The low levels of He₂H₂⁵⁺ as a piece of the square lattice

Nuclei 1–4, of charges 2, 1, 1, 2, are fixed in the xy plane at (0,0), (1,0), (1,1) and (2,1). An electron in ℝ³, at distances r₁, …, r₄ from them, has H = −½Δ − 2/r₁ − 1/r₂ − 1/r₃ − 2/r₄ in atomic units. Which levels lie below −2.42, and in what order?

Bounds are rounded outwards (lower ones down, upper ones up). Gaps come from the printed bounds.

The point group C₂h makes the sites within {1,4} and {2,3} equivalent. Its 4 symmetry sectors are named here by a function that belongs to each, about the centroid, (s) being the invariant one. The second level of (s) is called 2(s). One s orbital on each of the 4 sites spans 2×(s) and 2×(x), and the 12 p orbitals span 4×(s), 4×(x), 2×(z) and 2×(xz).

The table gives the distances Rᵢⱼ and, from their unrounded values, the potential of the other charges Zⱼ and ⟨H⟩ (rounded up) in each nucleus's own 1s orbital.
site | to 1 | to 2 | to 3 | to 4 | Σ Zⱼ/Rᵢⱼ | 1s energy
1 | 0 | 1 | 1.41 | 2.24 | 2.60 | −4.53
2 | 1 | 0 | 1 | 1.41 | 4.41 | −3.90

By Birman–Schwinger, the levels below −(2.2)²/2 are as many as the eigenvalues above 2.2 of Σ ZᵢPᵢₙ/n, where Zᵢ is site i's charge and Pᵢₙ projects on its shell n of Sturmians (hydrogen orbitals with exponent 2.2) in the inner product of −½Δ + 2.42. Past shell N, replacing 1/n by 0 can only lower that count, and by 1/(N+1) only raise it. The larger count is finite once 6/(N+1) < 2.2, from N = 2 on. Interval arithmetic gives these numbers of levels in each sector, and of states in all:
N | (s) | (x) | (z) | others | states | time
2 | 1–5 | 1–5 | 0–1 | 0–1 | 2–12 | 40 ms
3 | 1–2 | 2 | 0–1 | 0 | 3–5 | 40 ms
4 | 1–2 | 2 | 1 | 0 | 4–5 | 50 ms
6 | 2 | 2 | 1 | 0 | 5 | 90 ms
So exactly 5 states, not counting spin, lie below −2.42.

Moving the exponent from 2.2 until a count changes encloses each level E.
level | N=4 (0.2 s) | N=8 (0.5 s) | N=13 (5.9 s) | functions | last gap/(−E)
1(s) | [−5.26, −4.96] | [−5.168, −5.126] | [−5.157, −5.144] | 910 | 0.3%
2(s) | [−3.28, −2.40] | [−3.03, −2.91] | [−2.996, −2.966] | 910 | 1%
1(x) | [−4.67, −3.97] | [−4.473, −4.378] | [−4.448, −4.420] | 910 | 0.6%
2(x) | [−3.00, −2.82] | [−2.954, −2.941] | [−2.9504, −2.9478] | 910 | 0.09%
1(z) | [−2.73, −2.62] | [−2.7111, −2.7059] | [−2.71007, −2.70936] | 728 | 0.03%
Of 8 pairs of levels in different sectors, these columns order 6, 7 and 8. N = 13 proves 1(s) < 1(x) < 2(s) < 2(x) < 1(z).

The first excitation, to 1(x), costs between 0.696 and 0.737.

With all lengths times 2, N = 13 gives 1(s) in [−3.395, −3.322], 1(x) in [−3.359, −3.275], 2(s) in [−2.659, −2.626], 2(x) in [−2.209, −2.195] and 1(z) in [−1.8706, −1.8688]. These enclosures don't show that any pair changes order.